First stop band for sound in a laminate of three layers

Longitudinal waves cross an infinite laminate of period 1, obeying −(p u′)′ = λ w u with λ = (2πν)². Its layers have thicknesses d = 0.5, 0.1 and 0.4, moduli p = 50, 10 and 50, and densities w = 1, 1 and 8. Bound the frequencies ν₁ and ν₂ at the edges of the first gap.

Bounds are rounded outwards (lower ones down, upper ones up). Percentages come from the printed numbers, and those after “at least” are rounded down.

The edges are the two lowest antiperiodic eigenvalues λⱼ = 1/xⱼ, and by Hadamard's theorem the period's transfer matrix has (2 + tr T)/4 = Π(1 − λxⱼ). A layer with r = d/p, m = wd and φ² = λrm multiplies (u, pu′) by [[cos φ, r sin φ/φ], [−λm sin φ/φ, cos φ]]. The running product T is a power series with exact rational coefficients, shown here cut short and rounded:

through layer | r | m | T₁₁ | T₁₂ | T₂₁ | T₂₂
1 | 0.01 | 0.5 | 1 − 0.0025λ + 1.0417×10⁻⁶λ² | 0.01 − 8.3333×10⁻⁶λ | −0.5λ + 0.00041667λ² | 1 − 0.0025λ + 1.0417×10⁻⁶λ²
2 | 0.01 | 0.1 | 1 − 0.008λ + 7.3333×10⁻⁶λ² | 0.02 − 0.00004λ | −0.6λ + 0.00093333λ² | 1 − 0.004λ + 3.3333×10⁻⁶λ²
3 | 0.008 | 3.2 | 1 − 0.0256λ + 0.00016499λ² | 0.028 − 0.00036213λ | −3.8λ + 0.047867λ² | 1 − 0.0808λ + 0.00048291λ²

The full, unrounded product has
(2 + tr T)/4 ≈ 1 − 0.0266 λ + 0.000161973 λ² − 3.85097×10⁻⁷ λ³ + 4.83802×10⁻¹⁰ λ⁴ − 3.74772×10⁻¹³ λ⁵ + …

The xⱼ are the Green's operator's eigenvalues, all positive, and Newton's identities give its traces sₙ = Σ xⱼⁿ:
s₁ = Σr Σm/4 = 0.028×3.8/4 = 0.0266
s₂ ≈ 0.0266 s₁ − 0.000161973 × 2 ≈ 0.000383614
s₃ ≈ 0.0266 s₂ − 0.000161973 s₁ + 3.85097×10⁻⁷ × 3 ≈ 7.05094×10⁻⁶
s₄ ≈ 0.0266 s₃ − 0.000161973 s₂ + 3.85097×10⁻⁷ s₁ − 4.83802×10⁻¹⁰ × 4 ≈ 1.33728×10⁻⁷
s₅ ≈ 0.0266 s₄ − 0.000161973 s₃ + 3.85097×10⁻⁷ s₂ − 4.83802×10⁻¹⁰ s₁ + 3.74772×10⁻¹³ × 5 ≈ 2.55184×10⁻⁹

Since x₁ ≤ s₁, ν₁ ≥ 0.975 (Lyapunov, Krein). The ratio sₙ/sₙ₋₁ bounds x₁ from below, being a weighted mean of the xⱼ. Likewise the roots of (s₃ − xs₂)(s₅ − xs₄) = (s₄ − xs₃)² are Ritz values, and bound x₁ and x₂ from below. From these s₂ to s₅, x² − 0.022733x + 6.9243×10⁻⁵ ≈ 0, so x₁ ≥ 0.019109 and x₂ ≥ 0.00362. Each leaves less of s₅ for the other: x₁⁵ + x₂⁵ ≤ s₅, with x₂ ≤ x₁, gives x₁ ≤ 0.019114 and x₂ ≤ 0.00523. The exact traces confirm all four. Without rounding, in terms of ν = 1/(2π√x), and ending at other traces, against a true gap of about 1.3455 (uncertified, from the roots of 2 + tr T):

last trace | ν₁ | ν₂ | share of the gap proved
1 | ≥ 0.975 | ≥ 1.38 | none
2 | [1.13, 1.33] | ≥ 1.38 | 3.72%
3 | [1.149, 1.174] | ≥ 1.63 | 33.9%
4 | [1.1509, 1.1535] | [1.91, 3.51] | 56.2%
5 | [1.15118, 1.15132] | [2.23, 2.65] | 80.2%
6 | [1.1512070, 1.1512133] | [2.40, 2.53] | 92.8%
7 | [1.1512082, 1.1512086] | [2.471, 2.505] | 98.1%
8 | [1.1512082, 1.1512083] | [2.4901, 2.4986] | 99.5%
9 | [1.1512082, 1.1512083] | [2.4950, 2.4972] | 99.9%

Nine traces take 33 ms and forbid 1.1512083 < ν < 2.4950, a band 74% as wide as its central frequency. By their upper bounds, the two edges supply at least 71% and 15% of s₁, and 99% and 0.95% of s₃. The travel time is Σ√(rm) ≈ 0.0707 + 0.0316 + 0.160, so Bragg's condition gives ν ≈ 1.91, inside the gap.